Exactly solvable pieces for the mixed-spin (1/2, 5/2) Heisenberg model on a bond-depleted face-centred cubic lattice, J = (1, 1, 1)

Spins 1/2 (A sites) and 5/2 (B sites) sit on an infinite face-centred cubic lattice with 1/3 of its bonds removed. Its 3D cell has four sites (A1, A2, B1, B2), and B1(−1,0,0) is B1 shifted by (−1,0,0) cells. Each cell's 16 bonds form three symmetry classes:
class 1, J₁ = 1: A1–B1, A1–B1(−1,0,0), A1–B2, A1–B2(0,0,−1), A2–B1, A2–B1(0,0,1), A2–B2, A2–B2(1,0,0) (making sheets)
class 2, J₂ = 1: A1–A2, A1–A2(−1,0,0), A1–A2(0,0,−1), A1–A2(−1,0,−1) (making sheets)
class 3, J₃ = 1: B1–B2(0,1,0), B1–B2(1,1,0), B1–B2(0,1,−1), B1–B2(1,1,−1) (making sheets)
H = Σ J Sᵢ·Sⱼ counts each bond once, with ħ = 1. Bound the ground-state energy per site, e.

Decimal bounds are rounded outwards (lower ones down, upper ones up). Gaps and percentages come from the printed numbers.

Let cₖ be the mean of ⟨S·S⟩ over class k. The classes have 2, 1 and 1 bonds per site, so e = 2c₁ + c₂ + c₃. An operator inequality on a small piece, averaged over its symmetry copies, constrains c₁, c₂ and c₃ in any state. Minimizing e under such constraints gives a lower bound. A piece's sites are numbered as listed, and a sum of spins shares its letter with its quantum number.

Single bonds allow −7/4 ≤ c₁ ≤ 5/4 for spins 1/2 and 5/2, −3/4 ≤ c₂ ≤ 1/4 for spins 1/2 and 1/2 and −35/4 ≤ c₃ ≤ 25/4 for spins 5/2 and 5/2, so e ≥ −13, with the optimum c = (−7/4, −3/4, −35/4).

Stars.
(a) On the eight-arm star {A1, A2, A2(−1,0,0), A2(0,0,−1), A2(−1,0,−1), B1, B2, B1(−1,0,0), B2(0,0,−1)}, K = S₂+…+S₉ and T = S₁+K give S₁·K = (1/2)T(T+1) − (1/2)K(K+1) − 3/8, with minimum −13/2 at (K, T) = (12, 23/2) (next −6 at (11, 21/2), then −11/2 at (10, 19/2)). Its bonds 1–6, 1–7, 1–8, 1–9 (class 1) and 1–2, 1–3, 1–4, 1–5 (class 2) give 4c₁ + 4c₂ ≥ −13/2, which the last optimum's −10 violates.
(b) On the eight-arm star {B1, A1, A2, A1(1,0,0), A2(0,0,−1), B2(0,1,0), B2(1,1,0), B2(0,1,−1), B2(1,1,−1)}, K = S₂+…+S₉ and T = S₁+K give S₁·K = (1/2)T(T+1) − (1/2)K(K+1) − 35/8, with minimum −65/2 at (K, T) = (12, 19/2) (next −30 at (11, 17/2), then −55/2 at (10, 15/2)). Its bonds 1–2, 1–3, 1–4, 1–5 (class 1) and 1–6, 1–7, 1–8, 1–9 (class 3) give 4c₁ + 4c₃ ≥ −65/2, which the last optimum's −42 violates.
By (a) and (b), e = (1/4)(4c₁ + 4c₂) + (1/4)(4c₁ + 4c₃) ≥ −13/8 − 65/8 = −39/4, now at c = (−5/4, −3/8, −55/8).

Simplices.
(c) On the triangle {A1, A2, B2}, T = S₁+S₂+S₃ gives S₁·S₂ + S₁·S₃ + S₂·S₃ = (1/2)T(T+1) − 41/8, with minimum −13/4 at T = 3/2 (next −3/4 at 5/2, then 11/4 at 7/2). Its bonds 1–3, 2–3 (class 1) and 1–2 (class 2) give 2c₁ + c₂ ≥ −13/4, which the last optimum's −23/8 satisfies.
They gain nothing, as c = (−5/4, −3/8, −55/8) still satisfies the one inequality kept for these pieces.

Complete multipartite pieces gain nothing, as c = (−5/4, −3/8, −55/8) still satisfies all 7 inequalities kept for these pieces, which aren't listed here.

Pieces with weighted inner bonds.
(d) On the 9-site piece {B1, B2(0,1,0), B2(1,1,0), B2(0,1,−1), B2(1,1,−1), A1, A2(0,0,−1), A2, A1(1,0,0)}, K = S₆+S₇, L = S₈+S₉, M = S₂+S₃+S₄+S₅+K+L and T = S₁+M give 2S₁·M + 5S₈·S₉ + 5S₆·S₇ = T(T+1) − M(M+1) + (5/2)L(L+1) + (5/2)K(K+1) − 65/4, with minimum −125/2 at (K, L, M, T) = (0, 0, 10, 15/2), (0, 1, 11, 17/2) and (1, 1, 12, 19/2) (next −115/2), up to swapping like groups of sites. Its bonds 1–6, 1–7, 1–8, 1–9 (class 1), 6–7, 8–9 (class 2) and 1–2, 1–3, 1–4, 1–5 (class 3), counted with their weights, give 8c₁ + 10c₂ + 8c₃ ≥ −125/2, which the last optimum's −275/4 violates.
The new optimum also rests on a piece of an earlier kind.
(e) On the four-arm star {A1, B1, B2, B1(−1,0,0), B2(0,0,−1)}, K = S₂+S₃+S₄+S₅ and T = S₁+K give S₁·K = (1/2)T(T+1) − (1/2)K(K+1) − 3/8, with minimum −11/2 at (K, T) = (10, 19/2) (next −5 at (9, 17/2), then −9/2 at (8, 15/2)). Its four bonds of class 1 give 4c₁ ≥ −11/2, which the last optimum's −5 satisfies.
By (e), (b) and (d), e = (1/4)(4c₁) + (1/20)(4c₁ + 4c₃) + (1/10)(8c₁ + 10c₂ + 8c₃) ≥ −11/8 − 13/8 − 25/4 = −37/4, now at c = (−11/8, 1/4, −27/4).

Trial states give upper bounds.
Put B1 and B2 down and A1 and A2 up, reversing with each step along the second axis. Then 8 of 8, 0 of 4 and 4 of 4 bonds are antiparallel, so c = (−5/4, 1/4, −25/4) and e ≤ −17/2 = −8.5.
On each antiparallel bond, with i up and j down, now apply exp(−2iθ SˣᵢSʸⱼ), and write s = sin θ, u = cos θ. These gates commute, and a partner of spin S shortens a site's mean spin by u^(2S). Summing 2S over a site's partners gives m = 20 (A1, A2) and 24 (B1, B2). With g = uᵐ⁻¹, a gated bond's ⟨S·S⟩ is multiplied by gᵢgⱼ + s(gᵢ + gⱼ), and any other's by u^(2S) for each partner that its ends don't share:
  c₁ = −(5/4)u⁴² − (5/4)su¹⁹ − (5/4)su²³
  c₂ = (1/4)u²⁰
  c₃ = −(25/4)u⁴⁶ − (25/2)su²³
At s = 0.04, c ≈ (−1.30700, 0.24603, −6.51488) and e ≤ −8.8828.

Each row keeps the pieces above it, except in the last column. Gaps run from the exact fractions above to the −8.8828 of the gated state, relative to its magnitude.
pieces added | inequalities kept for these pieces (the strongest for each left side) | e ≥ | gap | e ≥ from these and single bonds
single bonds | 6 | −13.0000 | 46% | −13.0000
stars | 13 | −9.7500 | 9.8% | −9.7500
simplices | 1 | −9.7500 | 9.8% | −12.0000
complete multipartite pieces | 7 | −9.7500 | 9.8% | −10.7500
pieces with weighted inner bonds | 44 | −9.2500 | 4.1% | −9.2965
The last column also rests on:
  4c₁ ≥ −6, from equal weights on the square {A1, A2, B1, B2} (opposite corners first)
  2c₁ + 4c₂ ≥ −9/2, from equal weights on the complete bipartite graph of 2 + 3 sites {A1, A1(1,0,0), A2, A2(0,0,−1), B1}
  2c₁ + 4c₃ ≥ −65/2, from equal weights on the complete bipartite graph of 2 + 3 sites {B1, B1(1,0,0), A1(1,0,0), B2(1,1,0), B2(1,1,−1)}
  35c₁ + 11c₂ ≥ −47, from weights 11 (1–2, 1–3, 1–4, 1–5) and 1 (3–4, 3–5) on the 5-site piece {A1, B1(−1,0,0), A2, B1, B2}
  for simplices, e = c₃ + (2c₁ + c₂) ≥ −35/4 − 13/4 = −12
  for complete multipartite pieces, e = (1/4)(4c₁) + (1/4)(2c₁ + 4c₂) + (1/4)(2c₁ + 4c₃) ≥ −3/2 − 9/8 − 65/8 = −43/4
  for pieces with weighted inner bonds, e = (79/140)(−c₂) + (1/35)(35c₁ + 11c₂) + (1/8)(8c₁ + 10c₂ + 8c₃) ≥ −79/560 − 47/35 − 125/16 = −2603/280
Of the inequalities kept in all rows together, 56 aren't printed above, as no bound in the table needs them.

So −9.2500 ≤ e ≤ −8.8828. The gated state leaves slack 0.2720 in (e), 1.2125 in (b) and 2.3853 in (d). Multiplied by 1/4, 1/20 and 1/10, that is 18.5%, 16.5% and 65.0% of the gap of 0.3672. With e ≤ −8.8828, single bonds and the lettered inequalities force −1.375 ≤ c₁ ≤ −1.007; c₂ ≥ −0.444; −7.118 ≤ c₃ ≤ −5.882.

Varying J₃ alone also uses:
  28c₁ + 24c₂ ≥ −34, from weights 6 (1–2, 1–3, 1–4, 1–5, 1–6, 1–7, 1–8, 1–9) and 1 (2–3, 4–5, 6–7, 8–9) on the four-triangle windmill {A1, A2, B1, A2(−1,0,0), B2, A2(0,0,−1), B2(0,0,−1), A2(−1,0,−1), B1(−1,0,0)}
The bound is then a broken line:
J₃ | optimal c | e ≥
0 to 4/5 | (−11/8, 3/16, −427/64) | −41/16 − (427/64)J₃
4/5 to 2 | (−11/8, 1/4, −27/4) | −5/2 − (27/4)J₃